Masses 1, 5, 10 and 10 with charges 1, 1, 1 and 1 in a 3D trap, at coupling 0.2

In the 3D continuum (ħ = 1), with no exchange symmetry imposed,
H = p₁²/2 + p₂²/10 + p₃²/20 + p₄²/20 + r₁²/2 + r₂²/2 + r₃²/2 + r₄²/2 + 0.2/r₁₂ + 0.2/r₁₃ + 0.2/r₁₄ + 0.2/r₂₃ + 0.2/r₂₄ + 0.2/r₃₄.
Bound the lowest energy E.

Final and intermediate bounds are rounded outwards (lower ones down, upper ones up), with their coefficients rounded in the safe direction. Gaps come from the printed bounds.

1. No repulsion. Dropping the positive repulsion leaves independent oscillators, so E ≥ (3/2)(1 + √5/5 + √10/10 + √10/10) ≥ 3.119.

2. Tangents. By convexity in r², g/r ≥ 3g/(2d) − gr²/(2d³):
d = 1.6: 0.2/r₁₂ ≥ 0.1875 − 0.049r₁₂²/2
d = 1.5: 0.2/r₁₃ ≥ 0.2 − 0.060r₁₃²/2
d = 1.5: 0.2/r₁₄ ≥ 0.2 − 0.060r₁₄²/2
d = 1.2: 0.2/r₂₃ ≥ 0.25 − 0.116r₂₃²/2
d = 1.2: 0.2/r₂₄ ≥ 0.25 − 0.116r₂₄²/2
d = 1.1: 0.2/r₃₄ ≥ 0.2727 − 0.151r₃₄²/2
The potential is then at least 1.3602 + Σ Kᵢⱼrᵢ·rⱼ/2, with K = [0.831, 0.049, 0.06, 0.06; 0.049, 0.719, 0.116, 0.116; 0.06, 0.116, 0.673, 0.151; 0.06, 0.116, 0.151, 0.673].

3. A sum of squares. For symmetric B and the mass matrix M, Σ ‖(∇ⱼ + (Br)ⱼ)ψ‖²/(2mⱼ) ≥ 0 says that the kinetic energy plus r·BM⁻¹Br/2 is at least (3/2)Σ Bᵢᵢ/mᵢ. B = [0.9, 0.04, 0.05, 0.05; 0.04, 1.87, 0.17, 0.17; 0.05, 0.17, 2.54, 0.28; 0.05, 0.17, 0.28, 2.54] leaves
K − BM⁻¹B = [0.02018, −0.00366, −0.00046, −0.00046; −0.00366, 0.01224, 0.00248, 0.00248; −0.00046, 0.00248, 0.01172, 0.00048; −0.00046, 0.00248, 0.00048, 0.01172],
which is diagonally dominant, hence nonnegative. Dropping it, E ≥ 1.3602 + (3/2)(0.9 + 1.87/5 + 2.54/10 + 2.54/10) ≥ 4.033.

4. A Gaussian trial state. In exp(−r·Cr/20), ⟨pᵢ²⟩ = 0.15Cᵢᵢ, and each Cartesian component has the covariance 5C⁻¹. A component of rᵢⱼ has the variance σ² = 5(C⁻¹ᵢᵢ + C⁻¹ⱼⱼ − 2C⁻¹ᵢⱼ), and ⟨1/rᵢⱼ⟩ = √(2/π)/σ. Take C = [9, 1, 1, 1; 1, 18, 2, 2; 1, 2, 25, 3; 1, 2, 3, 25], whose leading minors are 9, 161, 3975, 96976, with C⁻¹ = [10912, −528, −352, −352; −528, 5500, −374, −374; −352, −374, 3975, −433; −352, −374, −433, 3975]/96976.
Kinetic energy: 0.075(9 + 18/5 + 25/10 + 25/10) = 1.32
Trap: (15/2)(10912 + 5500 + 3975 + 3975)/96976 ≤ 1.8842
Repulsion: √(38790.4/π)·(0.2/√17468 + 0.2/√15591 + 0.2/√15591 + 0.2/√10223 + 0.2/√10223 + 0.2/√8816) ≤ 1.2005
So E ≤ 1.32 + 1.8842 + 1.2005 ≤ 4.405.

Result: 4.033 ≤ E ≤ 4.405. The gap is 28.9% of the trial energy's rise above step 1, 1.286.

Second case. With no exchange symmetry imposed,
H = p₁²/2 + p₂²/10 + p₃²/20 + p₄²/20 + r₁²/2 + r₂²/2 + r₃²/2 + r₄²/2 + 0.5/r₁₂ + 0.5/r₁₃ + 0.5/r₁₄ + 0.5/r₂₃ + 0.5/r₂₄ + 0.5/r₃₄.

1. No repulsion. As in the last case.

2. Tangents. By convexity in r², g/r ≥ 3g/(2d) − gr²/(2d³):
d = 1.7: 0.5/r₁₂ ≥ 0.4411 − 0.102r₁₂²/2
d = 1.7: 0.5/r₁₃ ≥ 0.4411 − 0.102r₁₃²/2
d = 1.7: 0.5/r₁₄ ≥ 0.4411 − 0.102r₁₄²/2
d = 1.4: 0.5/r₂₃ ≥ 0.5357 − 0.183r₂₃²/2
d = 1.4: 0.5/r₂₄ ≥ 0.5357 − 0.183r₂₄²/2
d = 1.3: 0.5/r₃₄ ≥ 0.5769 − 0.228r₃₄²/2
The potential is then at least 2.9716 + Σ Kᵢⱼrᵢ·rⱼ/2, with K = [0.694, 0.102, 0.102, 0.102; 0.102, 0.532, 0.183, 0.183; 0.102, 0.183, 0.487, 0.228; 0.102, 0.183, 0.228, 0.487].

3. A sum of squares. B = [0.82, 0.08, 0.09, 0.09; 0.08, 1.57, 0.31, 0.31; 0.09, 0.31, 2.06, 0.49; 0.09, 0.31, 0.49, 2.06] leaves
K − BM⁻¹B = [0.0187, 0.0057, 0.00029, 0.00029; 0.0057, 0.0134, −0.00059, −0.00059; 0.00029, −0.00059, 0.01131, −0.0012; 0.00029, −0.00059, −0.0012, 0.01131],
which is diagonally dominant, hence nonnegative. Dropping it, E ≥ 2.9716 + (3/2)(0.82 + 1.57/5 + 2.06/10 + 2.06/10) ≥ 5.290.

4. A Gaussian trial state. Take C = [8, 1, 1, 1; 1, 15, 4, 4; 1, 4, 19, 5; 1, 4, 5, 19], whose leading minors are 8, 119, 2126, 36204, with C⁻¹ = [4592, −224, −154, −154; −224, 2660, −434, −434; −154, −434, 2126, −460; −154, −434, −460, 2126]/36204.
Kinetic energy: 0.075(8 + 15/5 + 19/10 + 19/10) = 1.11
Trap: (15/2)(4592 + 2660 + 2126 + 2126)/36204 ≤ 2.3832
Repulsion: √(14481.6/π)·(0.5/√7700 + 0.5/√7026 + 0.5/√7026 + 0.5/√5654 + 0.5/√5654 + 0.5/√5172) ≤ 2.5719
So E ≤ 1.11 + 2.3832 + 2.5719 ≤ 6.066.

Result: 5.290 ≤ E ≤ 6.066. The gap is 26.3% of the trial energy's rise above step 1, 2.947.

Third case. With no exchange symmetry imposed,
H = p₁²/2 + p₂²/10 + p₃²/20 + p₄²/20 + r₁²/2 + r₂²/2 + r₃²/2 + r₄²/2 + 1/r₁₂ + 1/r₁₃ + 1/r₁₄ + 1/r₂₃ + 1/r₂₄ + 1/r₃₄.

1. No repulsion. As in the last case.

2. Tangents. By convexity in r², g/r ≥ 3g/(2d) − gr²/(2d³):
d = 2: 1/r₁₂ ≥ 0.75 − 0.125r₁₂²/2
d = 1.8: 1/r₁₃ ≥ 0.8333 − 0.172r₁₃²/2
d = 2: 1/r₁₄ ≥ 0.75 − 0.125r₁₄²/2
d = 1.7: 1/r₂₃ ≥ 0.8823 − 0.204r₂₃²/2
d = 1.7: 1/r₂₄ ≥ 0.8823 − 0.204r₂₄²/2
d = 1.6: 1/r₃₄ ≥ 0.9375 − 0.245r₃₄²/2
The potential is then at least 5.0354 + Σ Kᵢⱼrᵢ·rⱼ/2, with K = [0.578, 0.125, 0.172, 0.125; 0.125, 0.467, 0.204, 0.204; 0.172, 0.204, 0.379, 0.245; 0.125, 0.204, 0.245, 0.426].

3. A sum of squares. B = [0.75, 0.11, 0.17, 0.11; 0.11, 1.46, 0.36, 0.36; 0.17, 0.36, 1.7, 0.56; 0.11, 0.36, 0.56, 1.87] leaves
K − BM⁻¹B = [0.00898, 0.0003, 0.00152, 0.00449; 0.0003, 0.00266, −0.00118, −0.0007; 0.00152, −0.00118, 0.00382, 0.00046; 0.00449, −0.0007, 0.00046, 0.00693],
which is diagonally dominant, hence nonnegative. Dropping it, E ≥ 5.0354 + (3/2)(0.75 + 1.46/5 + 1.7/10 + 1.87/10) ≥ 7.133.

4. A Gaussian trial state. Take C = [7, 2, 2, 2; 2, 12, 5, 5; 2, 5, 15, 5; 2, 5, 5, 15], whose leading minors are 7, 80, 1017, 12340, with C⁻¹ = [1900, −200, −140, −140; −200, 1320, −310, −310; −140, −310, 1017, −217; −140, −310, −217, 1017]/12340.
Kinetic energy: 0.075(7 + 12/5 + 15/10 + 15/10) = 0.93
Trap: (15/2)(1900 + 1320 + 1017 + 1017)/12340 ≤ 3.1933
Repulsion: √(4936/π)·(1/√3620 + 1/√3197 + 1/√3197 + 1/√2957 + 1/√2957 + 1/√2468) ≤ 4.3167
So E ≤ 0.93 + 3.1933 + 4.3167 = 8.44.

Result: 7.133 ≤ E ≤ 8.44. The gap is 24.6% of the trial energy's rise above step 1, 5.321.